A band-filling lower bound for the infinite-U Hubbard model on the chain at n = 1/3

Spin-½ electrons move on an infinite one-dimensional lattice, and the operators c are projected so that no site is doubly occupied. The bonds are j–(j+1). Each site has two bonds.

  H = −Σ_bonds t T_ij,

with T_ij = Σ_σ (c†_iσ c_jσ + h.c.) and n_i = n_i↑ + n_i↓. Here t = 1. There are n = 1/3 electrons per site, and e is the ground-state energy per site. How well does Pauli's principle for the projected operators bound e?

Bounds are rounded outwards (lower ones down, upper ones up), and a tiny safety margin can shift even round values. Gaps and percentages come from the printed numbers.

All sites are equivalent, so a ground state averaged over lattice symmetries and spin rotations has ⟨n_iσ⟩ = 1/6. The projected operators obey {c_iσ, c†_jσ} = δ_ij (1 − n_i,−σ), so a level ε of the hopping matrix holds at most 5/6 of an electron of each spin. For any μ,
  e ≥ (1/3)μ + 2 avg f(ε), with f = min(0, τ) and τ = (5/6)(ε − μ),
where avg is the mean over the levels.

The band is ε = −2 cos k. Let w sum the products of t over the walks of j steps from the origin to each site. By j:
    1: 1 on (−1), (1). Σw² = 2.
    2: 2 on (0); 1 on (−2), (2). Σw² = 6.
    3: 3 on (−1), (1); 1 on (−3), (3). Σw² = 20.
    4: 6 on (0); 4 on (−2), (2); 1 on (−4), (4). Σw² = 70.
    5: 10 on (−1), (1); 5 on (−3), (3); 1 on (−5), (5). Σw² = 252.
    6: 20 on (0); 15 on (−2), (2); 6 on (−4), (4); 1 on (−6), (6). Σw² = 924.
The moment M_j = avg ε^j is (−1)^j w at the start, and M_2j = Σw². So M_2 = 2, M_4 = 6, M_6 = 20 and M_8 = 70, and odd ones vanish.

A site's |t| add up to 2, so x = ε/2 lies in [−1, 1], and any polynomial p(x) ≤ f there gives a bound. It suffices that p ≤ 0 and p ≤ τ, which exact root isolation confirms. The mean of x^j is M_j/2^j.
  μ = −2: τ = (5/6)ε + 5/3, p = −0.001, and −2/3 + 2(−0.001) gives e ≥ −0.6687.
  μ = −1.6: τ = (5/6)ε + 4/3, p = −0.206x⁶ + 0.304x⁵ + 0.013x⁴ − 0.147x³ + 0.021x² + 0.017x − 0.004, and −8/15 + 2(−0.004 + 0.021 × 0.5 + 0.013 × 0.375 − 0.206 × 0.3125) gives e ≥ −0.6394.
For the last, with each entry rounded from its exact value:
ε | τ | f | p
−2 | −0.333 | −0.333 | −0.350
−1.5 | 0.083 | 0 | −0.048
−1 | 0.500 | 0 | −0.001
−0.5 | 0.917 | 0 | −0.005
0 | 1.333 | 0 | −0.004
0.5 | 1.750 | 0 | −0.0004
1 | 2.167 | 0 | −0.002
1.5 | 2.583 | 0 | −0.002
2 | 3.000 | 0 | −0.002

Upper bounds come from trial states. Uncorrelated sites, filled at random, have energy 0. A Fermi sea with one fixed spin direction on each site (a net spin of 0.17 per site) gives e ≤ −0.5513. Matrix-product states of bond dimension 16 and 40 give e ≤ −0.5512 and −0.5513. A gap is the distance from a lower bound to −0.5513, relative to the energy 0.5513 gained over the uncorrelated sites.

Higher degrees use longer walks:
highest degree allowed | μ | lower bound | gap | seconds
2 | −2 | −0.6687 | 21% | <0.1
4 | −1.5 | −0.6673 | 21% | <0.1
6 | −1.6 | −0.6394 | 16% | <0.1
8 | −1.7 | −0.6341 | 15% | <0.1
12 | −1.64 | −0.6285 | 14% | 0.1
16 | −1.62 | −0.6267 | 14% | 0.1
24 | −1.63 | −0.6254 | 13% | 0.3

Without the projection, the degree-24 bound on the free band is −0.6382, a gap of 16%. The table's last row closes 15% of that.

Anderson's bound instead spreads one cell of H − μN over equivalent terms of an operator h on the sites 0 1 2 3 4 5, numbered from 1, and takes its lowest level over all particle numbers. The best weights, at μ = −1.16, round to
  h = −0.17(T_12 + T_56)/2 − 0.5(T_23 + T_45)/2 − 0.33 T_34 + 0.1(n_1 + n_6)/2 + 0.39(n_2 + n_5)/2 + 0.67(n_3 + n_4)/2.
With 0, 1, 2, … electrons the lowest levels are about 0.00, −0.178, −0.191, −0.145, 0.003, 0.39, 1.16. The proved minimum gives e ≥ −0.1907 − 1.16 × 1/3 ≥ −0.5774.
Below, n varies, and new upper bounds are from mean-field states.
n | no projection | degree 24 | cluster | upper bound
1/8 | −0.2489 | −0.2487 | −0.2501 | −0.2436
1/4 | −0.4885 | −0.4845 | −0.4638 | −0.4501
1/3 | −0.6382 | −0.6254 | −0.5774 | −0.5513
1/2 | −0.9026 | −0.8291 | −0.6667 | −0.6366
3/4 | −1.1792 | −0.7589 | −0.4638 | −0.4501
7/8 | −1.2521 | −0.4615 | −0.2501 | −0.2436
The cluster beats the degree-24 bound at n = 1/4, 1/3, 1/2, 3/4 and 7/8.

Result: −0.5774 ≤ e ≤ −0.5513, a gap of 4.7%. The lower bound comes from the cluster, as worked above.